Envelope bounds from Coulomb and oscillator tangents

(a) A particle in three dimensions has H = −∇² + V with V = √(r² + 4) (ħ²/2m = 1). E(n, ℓ) is the level with n radial nodes and angular momentum ℓ. Enclose E(0, 1), E(0, 4) and E(1, 0).
(b) As in (a), with V = √(r² + 16).

Bounds are rounded outwards (lower ones down, upper ones up). Percentage gaps come from the rounded numbers as printed.

(a) Here V′ = r/√(r² + 4), and
  (r²V′)′ = 2r²(r² + 6)/(r² + 4)^(3/2) ≥ 0
  (V′/r)′ = −r/(r² + 4)^(3/2) ≤ 0
So V is convex in −1/r and concave in r². It lies above each tangent A − Z/r, with levels A − Z²/(2n + 2ℓ + 2)², and below each tangent B + ω²r², with levels B + ω(4n + 2ℓ + 3).

E(0, 1). The best Coulomb contact solves r³V′ = 8, near r = 2.21. At r = 9/4, Z = r²V′ = 729√145/2320 and A = V + rV′ = 113√145/290, so E ≥ 113√145/290 − (729√145/9280)² > 3.79. For the oscillator r³V′ = 25/2 near 2.52. At r = 5/2, ω² = V′/(2r) = √41/41 and B = V − rV′/2 = 57√41/164, so E ≤ 57√41/164 + 5√(√41/41) < 4.21.

E(0, 4). The best Coulomb contact solves r³V′ = 50, near r = 3.83. At r = 15/4, Z = r²V′ = 3375/272 and A = V + rV′ = 257/34, so E ≥ 257/34 − (675/544)² > 6.01. For the oscillator r³V′ = 121/2 near 4.07. At r = 4, ω² = V′/(2r) = √5/20 and B = V − rV′/2 = 6√5/5, so E ≤ 6√5/5 + 11√(√5/20) < 6.37.

E(1, 0). The best Coulomb contact solves r³V′ = 8, near r = 2.21. At r = 2, Z = r²V′ = 2√2 and A = V + rV′ = 3√2, so E ≥ 3√2 − (√2/2)² = 3√2 − 1/2 > 3.74. For the oscillator r³V′ = 49/2 near 3.08. At r = 3, ω² = V′/(2r) = √13/26 and B = V − rV′/2 = 17√13/26, so E ≤ 17√13/26 + 7√(√13/26) < 4.97.

The bounds, and their gap as a share of the state's kinetic energy, are
level | lower | upper | numerical (uncertified) | kinetic energy (uncertified) | gap
E(0, 1) | 3.79 | 4.21 | 4.144 | 0.949 | 44%
E(0, 4) | 6.01 | 6.37 | 6.293 | 1.79 | 20%
E(1, 0) | 3.74 | 4.97 | 4.831 | 1.21 | 102%

(b) Here V′ = r/√(r² + 16), and
  (r²V′)′ = 2r²(r² + 24)/(r² + 16)^(3/2) ≥ 0
  (V′/r)′ = −r/(r² + 16)^(3/2) ≤ 0
So V is convex in −1/r and concave in r².

E(0, 1). The best Coulomb contact solves r³V′ = 8, near r = 2.48. At r = 5/2, Z = r²V′ = 125√89/356 and A = V + rV′ = 57√89/89, so E ≥ 57√89/89 − (125√89/1424)² > 5.35. For the oscillator r³V′ = 25/2 near 2.79. At r = 3, ω² = V′/(2r) = 1/10 and B = V − rV′/2 = 41/10, so E ≤ 41/10 + 5√(1/10) = 41/10 + √10/2 < 5.69.

E(0, 4). The best Coulomb contact solves r³V′ = 50, near r = 4.12. At r = 4, Z = r²V′ = 8√2 and A = V + rV′ = 6√2, so E ≥ 6√2 − (4√2/5)² = 6√2 − 32/25 > 7.20. For the oscillator r³V′ = 121/2 near 4.35. At r = 9/2, ω² = V′/(2r) = √145/145 and B = V − rV′/2 = 209√145/580, so E ≤ 209√145/580 + 11√(√145/145) < 7.51.

E(1, 0). The best Coulomb contact solves r³V′ = 8, near r = 2.48. At r = 5/2, Z = r²V′ = 125√89/356 and A = V + rV′ = 57√89/89, so E ≥ 57√89/89 − (125√89/1424)² > 5.35. For the oscillator r³V′ = 49/2 near 3.36. At r = 7/2, ω² = V′/(2r) = √113/113 and B = V − rV′/2 = 177√113/452, so E ≤ 177√113/452 + 7√(√113/113) < 6.31.

The bounds, and their gap as a share of the state's kinetic energy, are
level | lower | upper | numerical (uncertified) | kinetic energy (uncertified) | gap
E(0, 1) | 5.35 | 5.69 | 5.655 | 0.780 | 44%
E(0, 4) | 7.20 | 7.51 | 7.469 | 1.57 | 20%
E(1, 0) | 5.35 | 6.31 | 6.248 | 1.03 | 93%